Bounds on the spin states of a tetrahedron of two-orbital ions with 12 electrons

The cluster has eight orbitals and 12 electrons, with model parameters in eV:
- ions A, B, C and D: orbitals a and b at ε = 0; U = 5, J = 0.8
Each atom has Σ εᵢnᵢ + U Σ nᵢ↑nᵢ↓, plus Kanamori's (U − 5J/2)nᵢnⱼ − 2J Sᵢ·Sⱼ + J(c†ᵢ↑c†ᵢ↓cⱼ↓cⱼ↑ + h.c.) for each pair of its orbitals. The hopping −t Σσ (c†ᵢσ cⱼσ + h.c.) has t = 1 for A(a)–B(a), B(a)–C(a), C(a)–D(a), A(a)–D(a), A(a)–C(a) and B(a)–D(a).

E(S) is this finite model's lowest energy with total spin S, measured from 44 eV, the rounded minimum without hopping. Which spin is lowest, and how much of the Hilbert space does a proof need?

Bounds are rounded outwards (lower ones down, upper ones up, after a tiny safety margin that can shift even round values). Unless stated otherwise, differences and percentages come from the printed numbers.

Write n(s) for an atom with n electrons and spin s. The atomic multiplets used below are
- A, B, C and D: 0(0) at 0; 1(1/2) at 0; 2(1) at 2.6; 2(0) at 4.2 and 5.8; 3(1/2) at 11; 4(0) at 22

Sort the states of spin S into classes by the multiplet on each atom, merging classes that differ by a symmetry of the bond pattern. If a state's parts have lengths xₖ, then ⟨H⟩ ≥ Σ fₖxₖ² − 2Σ τₖₗxₖxₗ, where fₖ is class k's atomic energy and τₖₗ, for l < k, is the norm of the hopping between two classes. So this comparison matrix's lowest eigenvalue bounds E(S) from below. H also conserves the parity of the electron count in each of {A(a), B(a), C(a), D(a)}, A(b), B(b), C(b) and D(b), so each parity sector can have its own matrix, and E(S) is at least the least of their bounds. Numerically a lowest state lies in (even, even, even, even, even) for S = 0 and 1 and (odd, even, odd, even, even) for S = 2. There the matrix has eight classes for S = 0, four classes for S = 1 and two classes for S = 2. Hopping within a class lowers f by the amount shown.

class | A B C D | f | τ to earlier rows, S = 0 | τ to earlier rows, S = 1 | τ to earlier rows, S = 2 | x² at the bound, S = 0 | true weight
1 | 3(1/2) 3(1/2) 3(1/2) 3(1/2) | 0 | – | – | – | 0.479 | 0.765
2 | 4(0) 3(1/2) 3(1/2) 2(1) | 2.6 | no such state | no such state | 1.73 to 1, 2.00 within | – | –
3 | 4(0) 3(1/2) 3(1/2) 2(0) | 4.2 | 2.45 to 1, 1.89 within | 2.00 to 1, 2.39 within | no such state | 0.283 | 0.147
4 | 4(0) 3(1/2) 3(1/2) 2(0) | 5.8 | 2.45 to 1, 1.00 to 3, 1.89 within | 2.00 to 1, 1.00 to 3, 2.39 within | no such state | 0.168 | 0.081
5 | 4(0) 4(0) 2(0) 2(0) | 8.4 | 2.83 to 3 | no such state | no such state | 0.020 | 0.003
6 | 4(0) 4(0) 2(0) 2(0) | 10 | 2.00 to 3, 2.00 to 4 | no such state | no such state | 0.024 | 0.003
7 | 4(0) 4(0) 3(1/2) 1(1/2) | 11 | 1.41 to 3, 1.41 to 4, 1.00 to 5, 1.41 to 6, 1.00 within | 1.22 to 3, 1.22 to 4, 1.00 within | no such state | 0.018 | 0.00002
8 | 4(0) 4(0) 2(0) 2(0) | 11.6 | 2.83 to 4, 1.00 to 7 | no such state | no such state | 0.008 | 0.0009
9 | 4(0) 4(0) 4(0) 0(0) | 22 | 2.45 to 7 | no such state | no such state | 0.0002 | <10⁻⁵

With their entries unrounded, the matrices' lowest eigenvalues are at least −3.336, −2.268 and −1.458. Next, keep all states below a cut in f. Alone they give an upper bound. Keeping their coupling to the rest, whose own block is replaced by floors from its comparison matrix, gives a lower bound. For S = 0 the cuts keep 32, 80, 230, 254 and 332 of 336 states. The last row is a verified diagonalization, and the others took 1.3 s in all.

method | E(0) | E(1) | E(2)
classes by charge alone | ≥ −4.782 | ≥ −3.911 | ≥ −1.979
classes by multiplet | ≥ −4.993 | ≥ −4.704 | ≥ −1.979
classes by multiplet and parity | ≥ −3.571 | ≥ −3.773 | ≥ −1.979
cut at 1 eV | [−3.571, 0.001] | [−3.773, 0.001] | [−1.979, 0.001]
cut at 3 eV | [−3.571, −0.633] | [−2.323, −0.975] | [−1.458, −1.457]
cut at 6 eV | [−1.882, −1.795] | [−1.550, −1.549] | [−1.458, −1.457]
cut at 10 eV | [−1.878, −1.822] | [−1.550, −1.549] | [−1.458, −1.457]
cut at 16 eV | [−1.872, −1.871] | [−1.550, −1.549] | [−1.458, −1.457]
all states | [−1.8716, −1.8715] | [−1.5495, −1.5494] | [−1.4579, −1.4578]

For S = 0 the multiplet bound in the sector shown misses the last row's upper end by 1.4645 eV, or 78% of |E(0)|, which measures the gain from hopping. Making the true state's couplings between classes all negative accounts for 19% of the unrounded slack; that part is interference around loops of classes. Finer classes needn't help: for S = 0 and 1, splitting the charge classes by multiplet lowers the bound. The ground state is a singlet, and the triplet is 322.0 to 322.2 meV higher. Given its upper bound, the rows down to the cut at 6 eV already exclude the other spins shown. Comparing the bounds by multiplet and parity with each other would wrongly favour S = 1.

With every hopping scaled, the bound by multiplet and parity and a numerical eigenvector give these brackets.

factor | E(0) | E(1) | E(2) | width/|E(0)|
0.25 | [−0.180, −0.150] | [−0.192, −0.130] | [−0.116, −0.092] | 20%
0.5 | [−0.875, −0.562] | [−0.945, −0.465] | [−0.516, −0.378] | 56%
1.5 | [−6.907, −3.497] | [−7.182, −3.127] | [−3.782, −2.805] | 98%
2 | [−10.442, −5.265] | [−10.758, −4.902] | [−5.685, −4.234] | 98%